Certified bond orders and spin correlations of a C₁₀H₁₀ non-Kekulé diradical with one square in the Pariser–Parr–Pople model

The molecule is C₁₀H₁₀, with the SMILES [CH2]C(=C)C([CH2])=CC1=CC=C1. Its 10 carbons, numbered in that order, have one π orbital each, and the 10 bonds are 1–2–3, 4–5, 6–7–8–9–10, 2–4, 4–6 and 7–10. The Hamiltonian is H = −t Σ hᵢⱼ + U Σ nᵢ↑nᵢ↓ + Σ Vᵢⱼ(nᵢ − 1)(nⱼ − 1), where hᵢⱼ = Σσ (c†ᵢσ cⱼσ + h.c.) hops along a bond. Here t = 2.4 eV and U = 11.13 eV. The geometry is idealized as flat, with bonds of 1.4 Å, regular rings, radial bonds from the rings and 120° angles in the chains; 1–2–4–5, 2–4–6–7 and 4–6–7–10 are trans. The last sum has each pair of atoms once. At r Å apart, Vᵢⱼ is the Mataga–Nishimoto form U/(1 + Ur/14.4) rounded to 0.01 eV, which at the shortest distances gives 5.35 eV at 1.40 Å, 4.40 eV at 1.98 Å and 3.87 eV at 2.425 Å.

Consider the lowest state of this finite lattice model with 10 π electrons and total spin S = Sᶻ = 0, or the equal mixture if there are several. We bound its expectation values of 11 local operators X, such as h₄₅, n₁↑n₁↓ and S₄·S₅. A bond's order is ⟨hᵢⱼ⟩/2.

Bounds are rounded outwards (lower ones down, upper ones up, after a tiny safety margin that can shift even round values). Ratios and percentages come from the printed numbers.

The Hückel levels are ±5.388, ±4.585, ±2.535, ±1.059 and 0 (twice) eV, so 10 free electrons leave an open shell, with two in the two orbitals at 0 eV. A Lanczos vector of spin 0 over 63,504 determinants shows that the lowest singlet has ⟨H⟩ ≤ −16.5297 eV, against −15.0402 eV for the best determinant found, a correlation energy of 1.4895 eV. So that singlet's ⟨X⟩ lies between the least and greatest values over all moments that obey its ceiling on ⟨H⟩, make ⟨A†B⟩ a positive semidefinite matrix, and have ⟨A†Z⟩ = 0 for Z = Σnᵢ − 10 and the total Sᶻ and S⁺. They are also invariant under spin rotations and particle–hole conjugation. A and B run over 1, cᵢσ, nᵢ, nᵢ↑nᵢ↓, cᵢ↑cᵢ↓ and the spins Sᵢ and the families below, together with adjoints, spin-rotated images and i ↔ j.

level | added | moments | ⟨H⟩ ≥ | room under the ceiling | room/correlation energy | seconds for all X
1 | nᵢ↓cᵢ↑ on the 10 atoms | 280 | −19.7215 | 3.1918 | 214% | 1.4
2 | c†ᵢσ cⱼσ′ and cᵢσ cⱼσ′ on the 10 bonds | 585 | −18.3682 | 1.8385 | 123% | 4.5
3 | Sᶻᵢcⱼ↑ + S⁻ᵢcⱼ↓ on the 10 bonds; nᵢcⱼ↑ on the 10 bonds; c†ⱼ↓cᵢ↑cᵢ↓ on the 10 bonds | 1641 | −17.0512 | 0.5215 | 35% | 50
4 | stationarity conditions, ⟨[H, A†B]⟩ = 0, true of any eigenstate, for A and B of the form cᵢ↑ or nᵢ↓cᵢ↑ | 1731 | −17.0512 | 0.5215 | 35% | 62

Each end of each interval on ⟨X⟩ has its own verified certificate.

X | level 1 | level 2 | level 3 | level 4 | trial state
h₁₂ | [−0.55, 2.00] | [−0.16, 1.95] | [0.419, 1.727] | [0.419, 1.727] | 1.162
h₂₃ | [−0.55, 2.00] | [−0.15, 1.95] | [0.421, 1.728] | [0.421, 1.728] | 1.167
h₂₄ | [−0.67, 1.80] | [−0.30, 1.65] | [0.175, 1.251] | [0.175, 1.251] | 0.646
h₄₅ | [−0.47, 2.01] | [−0.01, 1.97] | [0.658, 1.794] | [0.658, 1.794] | 1.419
h₄₆ | [−0.63, 1.95] | [−0.20, 1.82] | [0.286, 1.471] | [0.286, 1.471] | 0.817
h₄₅ − h₂₄ | [−1.72, 2.34] | [−1.22, 1.98] | [−0.363, 1.442] | [−0.363, 1.442] | 0.773
n₁↑n₁↓ | [−0.01, 0.47] | [−0.01, 0.34] | [0.014, 0.196] | [0.014, 0.196] | 0.087
n₂↑n₂↓ | [0.01, 0.44] | [0.02, 0.37] | [0.083, 0.261] | [0.083, 0.261] | 0.167
S₁·S₃ | [−0.75, 0.75] | [−0.67, 0.70] | [−0.354, 0.521] | [−0.354, 0.521] | 0.169
S₂·S₄ | [−0.70, 0.70] | [−0.56, 0.26] | [−0.330, 0.091] | [−0.330, 0.091] | −0.084
S₄·S₅ | [−0.74, 0.74] | [−0.70, 0.24] | [−0.570, −0.105] | [−0.570, −0.105] | −0.403

No level proves that bond 4–5 has a higher order than 2–4 or that the spins on atoms 1 and 3 are ferromagnetically correlated, as in the trial state. Subtracting level 4's intervals of h₄₅ and h₂₄ would give [−0.593, 1.619], 1.23 times as wide as bounding the difference itself. Stationarity narrows no interval at these digits.

A worse trial state raises the ceiling. At level 3 the interval for h₂₄ then grows like this:

ceiling raised by | room | interval | width/√room
0 | 0.5215 | [0.175, 1.251] | 1.5
0.5 | 1.0215 | [−0.049, 1.440] | 1.5
2 | 2.5215 | [−0.509, 1.754] | 1.4
8 | 8.5215 | [−1.511, 2.001] | 1.2

From the first row to the third, the width goes as the room to the power 0.47, near the ½ expected if the least energy at fixed ⟨X⟩ is quadratic in ⟨X⟩.